Enclosing the natural occupation numbers of heptafulvene

Heptafulvene, C₈H₈, is the planar ring C(CH₂)–CH–CH–CH–CH–CH–CH, numbered 1 to 7 in that order, with C8 on C1. The ring atoms lie on a circle in the yz plane, with z pointing from its centre to C1 and numbers increasing from +z towards +y, and outside bonds are radial (120° angles within substituents). Its bonds, and their symmetric copies, are C1–C2 = 1.47, C2–C3 = 1.36, C3–C4 = 1.45, C4–C5 = 1.36, C1–C8 = 1.37 and C–H = 1.09 Å. Ĥ is the Coulomb Hamiltonian of 8 π electrons (48 more are frozen) in 8 orbitals: π₁² π₂² π₃² π₄² of Hartree–Fock (RHF) in cc-pVDZ, and the 4 virtual π combinations closest to the STO-3G space. Its rounded integrals define a finite-basis problem, not the continuum one. Energies are in mEh, with totals counted from E(RHF) = −307.557 Eh. The Fock levels are π₁ −496 (17% on C1), π₂ −404 (25% on C1), π₃ −386 (26% each on C3 and C6), π₄ −257 (30% on C8), π₅ 162 (22% each on C2 and C7), π₆ 204 (34% on C8), π₇ 416 (27% each on C4 and C5) and π₈ 430 (34% on C1). Percentages are uncertified weights of orbitals on atoms and, below, of vectors in excitations i → a of the RHF determinant (only the largest are listed).

ψ is the lowest of 900 ¹A₁ states (in C₂v), and n₁ ≥ … ≥ n₈ are the eigenvalues of its spin-summed one-electron density matrix. Given sharp floors L under its energy and β under the next level, bound them from the energies E and occupations of trial states φ: configuration interaction truncated by excitation rank. Bounds are rounded outwards. Widths are taken from the printed bounds; other table entries, intermediate steps and diagnostics use unrounded values.

As an exception, sums of occupations come from their rounded bounds. The margin (±) from Weyl's inequality is rounded up.

The second ¹A₁ level (22% π₄ → π₆), rounded down, is β = 171. A verified Cholesky factorization of Ĥ − β plus a rank-one term proves that only ψ lies below it (this step needs the whole matrix, and is not timed below). A converged Temple bound gives L ≈ −101.822. By Eckart, the angle between φ and ψ has sin²θ ≤ (E − L)/(β − L). Half of any orbital's occupation is a probability, sin²α, and no measurement separates two states by more than their angle, so α moves by at most θ. By min–max this holds for each n_k.

CISD lies 9.3524 above L, so θ ≤ arcsin √(9.3524/272.822) ≈ 0.1863. Its n₅ = 0.0804 has α = 0.2019, so ψ's lies between 2 sin²(0.2019 − θ) and 2 sin²(0.2019 + θ), in [0.0004, 0.2865]. Its n₄ = 1.9140 has α = 1.3619, so ψ's lies between 2 sin²(1.3619 − θ) and 2 sin²(1.3619 + θ), in [1.703, 1.999]. Weyl's inequality with the trace distance gives only n₅ = 0.0804 ± 0.371, which does not even prove it positive. The last column divides by the uncertified true n₅ = 0.106.
φ | dimension | ms to find φ | E − L | θ ≤ | true θ (uncertified) | n₄ of φ | of ψ | n₅ of φ | of ψ | width/n₅
RHF | 1 | <0.1 | 102 | 0.658 | 0.39 | 2 | [1.253, 2] | 0 | [0, 0.747] | 7.0
CISD | 81 | 0.3 | 9.35 | 0.187 | 0.095 | 1.9140 | [1.703, 1.999] | 0.0804 | [0.0004, 0.2865] | 2.7
CISDT | 289 | 2 | 8.39 | 0.177 | 0.087 | 1.9112 | [1.712, 1.998] | 0.0825 | [0.001, 0.277] | 2.6
CISDTQ | 611 | 16 | 0.332 | 0.0349 | 0.013 | 1.8876 | [1.853, 1.918] | 0.1049 | [0.075, 0.139] | 0.60
CISDTQ5 | 819 | 36 | 0.251 | 0.0304 | 0.011 | 1.8872 | [1.857, 1.914] | 0.1052 | [0.079, 0.134] | 0.52
CISDTQ56 | 891 | 53 | 0.00322 | 0.00344 | 0.0010 | 1.8861 | [1.8829, 1.8893] | 0.1063 | [0.1031, 0.1094] | 0.059

With CISDTQ56's θ ≤ 0.00344:
occupation | φ's natural orbital | in φ | α | in ψ
n₁ | 100% π₁ | 1.9547 | 1.4197 | [1.9526, 1.9568]
n₂ | 100% π₂ | 1.9339 | 1.3880 | [1.9314, 1.9364]
n₃ | 100% π₃ | 1.9292 | 1.3815 | [1.9266, 1.9317]
n₄ | 100% π₄ | 1.8861 | 1.3299 | [1.8829, 1.8893]
n₅ | 100% π₅ | 0.1063 | 0.2326 | [0.1031, 0.1094]
n₆ | 100% π₆ | 0.0998 | 0.2252 | [0.0967, 0.1028]
n₇ | 100% π₇ | 0.0464 | 0.1529 | [0.0443, 0.0485]
n₈ | 100% π₈ | 0.0437 | 0.1484 | [0.0417, 0.0458]

The weak occupations, from n₅ on, add up to [0.285, 0.307], while 8 less the others gives [0.285, 0.307]. Between 0.02 and 1.98, a common rule for choosing active orbitals, lie n₁ to n₈, and provably no others. Lowering L by 0.1 would widen n₅ to [0.089, 0.125], by 1 to [0.058, 0.168] and by 10 to [0.003, 0.336].